Thermal correlation of the spin-½ XXZ model on the quartz net with two types of bond at T = 20

The infinite quartz net has sites A, B and C in each cell (x,y,z). With a bare letter meaning cell 0, the bonds of type 1 are the translates of A–B(−1,0,0), A–C(−1,0,−1) and B–C; those of type 2 are the translates of A–B, A–C(0,−1,−1) and B–C(0,−1,0). Each site has Pauli matrices X, Y, Z, and H is the sum of −XᵢXⱼ − YᵢYⱼ − 3 ZᵢZⱼ over bonds of type 1 and −(1/4) XᵢXⱼ − (1/4) YᵢYⱼ − (3/4) ZᵢZⱼ over bonds of type 2. Bound ⟨Z₁Z₂⟩, where spin 1 is on A and spin 2 is on B(−1,0,0), in any equilibrium state at temperature T = 20 that has all of H's symmetries.

Bounds are rounded outwards (lower ones down, upper ones up), unless marked "about". Gaps come from the printed numbers.

In equilibrium no local operator a can lower the free energy, which gives the energy–entropy balance ⟨a†[H,a]⟩/T ≥ ⟨a†a⟩ ln(⟨a†a⟩/⟨aa†⟩). The right side is convex, and so at least its tangent (1 + t)⟨a†a⟩ − c⟨aa†⟩ whenever c ≥ eᵗ.

Number the nearby sites 3 = C(−1,0,−1), 4 = B, 5 = C(0,−1,−1), 6 = C(−1,0,0), 7 = A(−1,0,0), 8 = C(−1,−1,0). Then [H, X₁] = 2iZ₁Y₂ − 6iY₁Z₂ + 2iZ₁Y₃ − 6iY₁Z₃ + (1/2)iZ₁Y₄ − (3/2)iY₁Z₄ + (1/2)iZ₁Y₅ − (3/2)iY₁Z₅ and [H, Z₁] = 2iY₁X₂ − 2iX₁Y₂ + 2iY₁X₃ − 2iX₁Y₃ + (1/2)iY₁X₄ − (1/2)iX₁Y₄ + (1/2)iY₁X₅ − (1/2)iX₁Y₅, and so on. Symmetry, with complex conjugation, reduces the averages needed below to m₁ = ⟨Z₁Z₂⟩, m₂ = ⟨X₁X₂⟩, m₃ = ⟨X₁X₄⟩, m₄ = ⟨Z₁Z₄⟩, m₅ = ⟨Z₂Z₃⟩, m₆ = ⟨Z₂Z₄⟩, m₇ = ⟨Z₂Z₅⟩, m₈ = ⟨X₂X₃⟩, m₉ = ⟨X₂X₄⟩ and m₁₀ = ⟨X₂X₅⟩. Each inequality is scaled to whole numbers.

For a lower bound:
a = X₁X₂ − Y₁Y₂ has ⟨a†a⟩ = 2 + 2m₁, ⟨aa†⟩ = 2 + 2m₁ and ⟨a†[H,a]⟩ = 24m₁ + 8m₂ + 4m₃ + 12m₄ + 24m₅ + 6m₆ + 6m₇, and with t = 0, c = 1 gives 12m₁ + 4m₂ + 2m₃ + 6m₄ + 12m₅ + 3m₆ + 3m₇ ≥ 0.
a = X₂ − X₁ − iY₁Z₂ + iZ₁Y₂ has ⟨a†a⟩ = 4 − 4m₁ − 8m₂, ⟨aa†⟩ = 4 + 4m₁ and ⟨a†[H,a]⟩ = −32 + 56m₁ + 80m₂ + 8m₃ + 12m₄ − 24m₅ − 6m₆ − 6m₇ − 16m₈ − 4m₉ − 4m₁₀, and with t = −1/8, c = 23/26 gives −203 + 1279m₁ + 1430m₂ + 52m₃ + 78m₄ − 156m₅ − 39m₆ − 39m₇ − 104m₈ − 26m₉ − 26m₁₀ ≥ 0.
a = X₂ + X₁ + iY₁Z₂ + iZ₁Y₂ has ⟨a†a⟩ = 4 − 4m₁ + 8m₂, ⟨aa†⟩ = 4 + 4m₁ and ⟨a†[H,a]⟩ = −16 + 40m₁ − 16m₂ + 8m₃ + 12m₄ − 24m₅ − 6m₆ − 6m₇ + 16m₈ + 4m₉ + 4m₁₀, and with t = 1/4, c = 9/7 gives −46 + 850m₁ − 756m₂ + 28m₃ + 42m₄ − 84m₅ − 21m₆ − 21m₇ + 56m₈ + 14m₉ + 14m₁₀ ≥ 0.
The positive operator (1 − X₁X₄)(1 − Y₁Y₄) gives 1 − 2m₃ − m₄ ≥ 0.
Added with weights 26, 1, 2, 77, these make −218 + 3291m₁ + 22m₂ + 6m₃ + 241m₄ − 12m₅ − 3m₆ − 3m₇ + 8m₈ + 2m₉ + 2m₁₀ ≥ 0. As no m exceeds 1 in size, m₁ ≥ −27/1097, about −0.025.

For an upper bound:
a = X₁X₂ + Y₁Y₂ has ⟨a†a⟩ = 2 − 2m₁, ⟨aa†⟩ = 2 − 2m₁ and ⟨a†[H,a]⟩ = 24m₁ + 8m₂ + 4m₃ + 12m₄ − 24m₅ − 6m₆ − 6m₇, and with t = 0, c = 1 gives 12m₁ + 4m₂ + 2m₃ + 6m₄ − 12m₅ − 3m₆ − 3m₇ ≥ 0.
a = X₂ + X₁ − iY₁Z₂ − iZ₁Y₂ has ⟨a†a⟩ = 4 + 4m₁, ⟨aa†⟩ = 4 − 4m₁ + 8m₂ and ⟨a†[H,a]⟩ = 16 + 40m₁ + 16m₂ + 8m₃ + 12m₄ + 24m₅ + 6m₆ + 6m₇, and with t = 1/2, c = 5/3 gives 44 − 320m₁ + 424m₂ + 12m₃ + 18m₄ + 36m₅ + 9m₆ + 9m₇ ≥ 0.
a = X₂ − X₁ + iY₁Z₂ − iZ₁Y₂ has ⟨a†a⟩ = 4 + 4m₁, ⟨aa†⟩ = 4 − 4m₁ − 8m₂ and ⟨a†[H,a]⟩ = 32 + 56m₁ + 16m₂ + 8m₃ + 12m₄ + 24m₅ + 6m₆ + 6m₇, and with t = 1, c = 11/4 gives 46 − 162m₁ − 212m₂ + 4m₃ + 6m₄ + 12m₅ + 3m₆ + 3m₇ ≥ 0.
The positive operator (1 − X₁X₄)(1 − Y₁Y₄) gives 1 − 2m₃ − m₄ ≥ 0.
Added with weights 41, 8, 17, 122, these make 1256 − 4822m₁ − 48m₂ + 2m₃ + 370m₄ ≥ 0. As no m exceeds 1 in size, m₁ ≤ 838/2411, about 0.348.

Imposing this for every a on k connected sites, at 12 equally spaced t up to ±0.55, with stationarity and positive density matrices on k + 1 sites, is a semidefinite program. Gaps are relative to a 14-site cluster's uncertified 0.15.
k | shapes of k sites | unknown averages | m₁ ≥ | m₁ ≤ | gap | time
1 | 1 | 4 | −0.503 | 1.000 | 1002% | 0.09 s
2 | 2 | 12 | 0.090 | 0.226 | 91% | 0.2 s
3 | 4 | 174 | 0.121 | 0.176 | 37% | 6 s

At k = 3, the range is [−1.000, 1.000] without the balance inequalities, [0.121, 0.287] with only the negative t, [0.103, 0.178] with only the positive t, and [0.120, 0.184] with four t up to ±0.45. Leaving out stationarity changes neither end by as much as 0.001. At other temperatures, with the t spaced to suit, it is [0.035, 0.039] at T = 80, [0.068, 0.080] at T = 40, [0.188, 0.428] at T = 10 and [0.218, 0.833] at T = 5.